Effective mass along ∇x from the ground state's density, in a body-centred tetragonal lattice with space group I4₁/amd

In the infinite continuum, H = −∇² + (∇²√ρ)/√ρ has ground state √ρ, where

ρ = 1 − 0.6 C₁ + 0.2 C₂
C₁ = cos x cos z − sin y sin z
C₂ = cos 2x − cos 2y

The coordinates are the phases of the reciprocal basis vectors, in which ∇² = ∂x² + ∂y² + 1.5∂z². For small k along ∇x the lowest band is φ|k|². Bound φ = m/m*, which is also a mean-field condensate's superfluid fraction at this density.

Bounds are rounded outwards (lower ones down, upper ones up). Percentages come from the printed numbers.

For periodic u, the state √ρ exp(iκ(x + u)) has energy κ²J, where J = ⟨ρ|∇(x + u)|²⟩ is a mean over the cell. The best u is exact to order κ², so φ = min J. Subdividing the cell proves 0.37 ≤ ρ ≤ 2.25, so φ ≥ 0.37. By Cauchy–Schwarz, any conserved current also gives a lower bound. A uniform one gives φ ≥ 1/⟨1/ρ⟩ ≥ 0.79, and straight streamlines (Leggett) the mean of each line's harmonic mean, φ ≥ 0.90. At fixed x, ρ averages to 1 + 0.2 cos 2x, so the best u(x) gives the harmonic mean of that, φ ≤ 0.980.

Any u has a residual r = ∇·ρ∇(x + u), and correcting it would lower J by exactly ⟨r (−∇·ρ∇)⁻¹ r⟩. Replacing ρ there by its extremes puts the minimum between J − R/0.37 and J − R/2.25, where R = ⟨r (−∇²)⁻¹ r⟩. These nine waves are needed, with −∇²f = tf:

wave | t | mean square
f₁ = sin x cos z | 2.5 | 1/4
f₂ = sin 2x | 4 | 1/2
f₃ = sin 2x sin y sin z | 6.5 | 1/8
f₄ = sin x cos 2y cos z | 6.5 | 1/8
f₅ = sin 2x cos 2y | 8 | 1/4
f₆ = sin x sin y sin 2z | 8 | 1/8
f₇ = sin 2x cos 2z | 10 | 1/4
f₈ = sin 3x cos z | 10.5 | 1/4
f₉ = sin 4x | 16 | 1/2

∇x·∇C₁ = −f₁ and ∇x·∇C₂ = −2 f₂. So u = 0 has r = 0.6 f₁ − 0.4 f₂ and R = 0.6²×(1/4)/2.5 + 0.4²×(1/2)/4 ≈ 0.05600, giving 0.848 ≤ φ ≤ 0.976, which gains nothing from below. Next vary u in f₁ and f₂.

−∇·(C₁∇f₁) = (1/2) f₂ − 2 f₆ + (5/4) f₇
−∇·(C₂∇f₁) = −(1/4) f₁ − (5/2) f₄ + (9/4) f₈
−∇·(C₁∇f₂) = f₁ − 4 f₃ + 3 f₈
−∇·(C₂∇f₂) = −4 f₅ + 4 f₉

With coefficients c₁ and c₂, J = 1 − 0.3 c₁ + 0.4 c₂ + 0.6125 c₁² − 0.3 c₁c₂ + 2 c₂². Near its minimum, u = 0.22 f₁ − 0.08 f₂ has J ≈ 0.94973 and
r = 0.013 f₁ − 0.014 f₂ + 0.192 f₃ + 0.11 f₄ − 0.064 f₅ − 0.264 f₆ + 0.165 f₇ − 0.243 f₈ + 0.064 f₉.
Then R ≈ 0.004415 (its largest parts being 32% from f₈, 25% from f₆ and 16% from f₃), so 0.9377 ≤ φ ≤ 0.9478. The best u has the symmetry of ∇x·∇ρ, and all such waves up to a cutoff give:

symmetrized waves in u | J ≤ | φ ≥ | φ ≤ | width/(1 − φ) | time
2 with t ≤ 4 | 0.950 | 0.937 | 0.948 | 20% | 1 ms
6 with t ≤ 8 | 0.9478 | 0.9398 | 0.9465 | 12% | 0.8 ms
15 with t ≤ 16 | 0.94500 | 0.94424 | 0.94488 | 1.2% | 1 ms
33 with t ≤ 28 | 0.94473 | 0.94458 | 0.94471 | 0.23% | 1 ms
73 with t ≤ 50 | 0.9446698 | 0.9446604 | 0.9446682 | 0.014% | 3 ms
164 with t ≤ 82.5 | 0.94466563 | 0.94466510 | 0.94466554 | 0.00080% | 4 ms

So 1.05857571 ≤ m*/m ≤ 1.05857621. Second order in ρ − 1 gives 1 − 0.05600, which is provably too low, by about 1.2% of 1 − φ. Along ∇z, φ lies in [0.8816, 0.8817], so that direction is heavier.

Changing the modulation gives:

ρ | second order | certified φ
1 − 0.3 C₁ + 0.1 C₂ | 0.9860 | [0.9864, 0.9865]
1 + 0.3 C₁ − 0.1 C₂ | 0.9860 | [0.9846, 0.9847]
1 + 0.2 C₂ | 0.9800 | [0.9795, 0.9796]
1 − 0.6 C₁ | 0.9640 | [0.9605, 0.9606]